Periodic minorants for the fluxonium potential 2φ² + 4 cos φ + 2 cos 2φ

A Josephson junction shunted by an inductor, at half a flux quantum, has H = 4n² + V in units of its charging energy, with V = 2φ² + 4 cos φ + 2 cos 2φ. Here n = −i d/dφ, and φ runs over the whole line. Bound the two lowest levels, E₀ and E₁.

Bounds, including those on π² and E₁ − E₀, are rounded outwards (lower ones down, upper ones up). Gaps come from the printed numbers.

Replacing the cosines by −6 leaves an oscillator of frequency √32, so E₀ ≥ −3.18 and E₁ ≥ 2.48. To do better, take a whole number M, put z = cos(φ/M), and keep the first J of the positive terms in φ² = M²[2(1 − z) + (1/3)(1 − z)² + (4/45)(1 − z)³ + …], for |φ| ≤ πM. Neumann cuts at ±πM only lower the levels, so in each parity the lesser of the inner level and the least V outside is a lower bound. With M = 2, V > 72.4 outside, as π² > 9.8, and J = 1 gives V ≥ 16z⁴ − 8z² − 16z + 14 inside. The inner problem's lowest even and odd states ψ have the sign of a factor G, so μₜ = ∫zᵗGψ dφ are moments of a positive measure (Handy and Bessis). Write (H − E)Gh(z) = GR, with primes for d/dz. Then ∫GRψ dφ = 0 is their recursion.
For E₀, with G = 1 and μ₀ = 1:
  R = (z² − 1)h″ + zh′ + (16z⁴ − 8z² − 16z + 14 − E)h
  16μₜ₊₄ − 8μₜ₊₂ − 16μₜ₊₁ + [(t² + 14) − E]μₜ − t(t − 1)μₜ₋₂ = 0
  μ₄ = (−14 + E + 16μ₁ + 8μ₂)/16
  μ₅ = (−15μ₁ + Eμ₁ + 16μ₂ + 8μ₃)/16
  μ₆ = (−10 + E + 16μ₁ − 28μ₂ + 2Eμ₂ + 32μ₃)/32
At E = 5,
  h = −z⁶ − 60z⁵ + 30z³ + 56z² + 34z + 14
  h′ = −6z⁵ − 300z⁴ + 90z² + 112z + 34
  h″ = −30z⁴ − 1200z³ + 180z + 112
  R = −16z¹⁰ − 960z⁹ + 8z⁸ + 976z⁷ + 1811z⁶ − 1736z⁵ − 674z⁴ + 572z³ + 72z² − 64z + 14
R is positive for −1 < z < 1, with minimum 1.8 at z ≈ 0.700. As h > 0 too, the local energy E + R/h exceeds E, and E₀ > 5 (Barta).
For E₁, with G = sin(φ/4) and μ₀ = 1:
  R = (z² − 1)h″ + (2z + 1)h′ + (16z⁴ − 8z² − 16z + 14.25 − E)h
  16μₜ₊₄ − 8μₜ₊₂ − 16μₜ₊₁ + [0.25(4t² + 4t + 57) − E]μₜ + tμₜ₋₁ − t(t − 1)μₜ₋₂ = 0
  μ₄ = (−57 + 4E + 64μ₁ + 32μ₂)/64
  μ₅ = (−4 − 65μ₁ + 4Eμ₁ + 64μ₂ + 32μ₃)/64
  μ₆ = (−41 + 4E + 48μ₁ − 130μ₂ + 8Eμ₂ + 128μ₃)/128
At E = 7.4,
  h = −z⁶ − z⁵ + 0.6z⁴ + 1.6z³ + 2.05z² + 1.3z + 0.425
  h′ = −6z⁵ − 5z⁴ + 2.4z³ + 4.8z² + 4.1z + 1.3
  h″ = −30z⁴ − 20z³ + 7.2z² + 9.6z + 4.1
  R = −16z¹⁰ − 16z⁹ + 17.6z⁸ + 49.6z⁷ − 4.85z⁶ − 44.45z⁵ + 5.91z⁴ + 9.36z³ − 0.2575z² − 0.795z + 0.11125
R is positive for −1 < z < 1, with minimum 0.012 at z ≈ 0.190. Also h > 0, so E₁ > 7.4.

The table has the best bounds found for other M and J too, each with an exactly checked h. Diagonalization guides the choice of M, E and the highest moment, and the times leave out the lower orders run first. The gap is from E₀'s lower bound to its best upper bound, which is given below, relative to E₁ − E₀ ≈ 2.61.

M | J | highest moment in either parity | E₀ ≥ | E₁ ≥ | gap | seconds
2 | 1 | 16 | 5.18 | 7.50 | 0.081 | 0.3
2 | 2 | 16 | 5.363 | 7.926 | 0.011 | 0.3
3 | 1 | 20 | 5.301 | 7.78 | 0.035 | 0.5
3 | 3 | 32 | 5.39065 | 8.0035 | 2.3×10⁻⁴ | 1
4 | 4 | 40 | 5.3912323 | 8.005441 | 3.4×10⁻⁶ | 3
5 | 8 | 40 | 5.39124102 | 8.00547171 | 9.2×10⁻⁸ | 4

For M = 3 and J = 3 the potential is 64z⁶ − 96z⁴ + 14.4z³ + 46.8z² − 64.8z + 41.6. Moments up to z⁸, z¹², z¹⁶, z²⁰, z²⁴ and z³² give E₀ ≥ 3.4, 5.26, 5.380, 5.3898, 5.39064 and 5.39065.

From above, a Gaussian of variance v, and φ times it, have the energies
  1/v + 2v + 4 exp(−0.5v) + 2 exp(−2v)
  3/v + 6v + 4(1 − v) exp(−0.5v) + 2(1 − 4v) exp(−2v)

oscillator states of each parity | v | E₀ ≤ | E₁ ≤
1 | 1.4 | 5.63 | 9.19
4 | 0.5 | 5.39191 | 8.00645
12 | 0.5 | 5.39124126 | 8.00547268
45 | 0.3 | 5.39124126 | 8.00547268

So the best bounds put the transition energy E₁ − E₀ in [2.61423045, 2.61423166].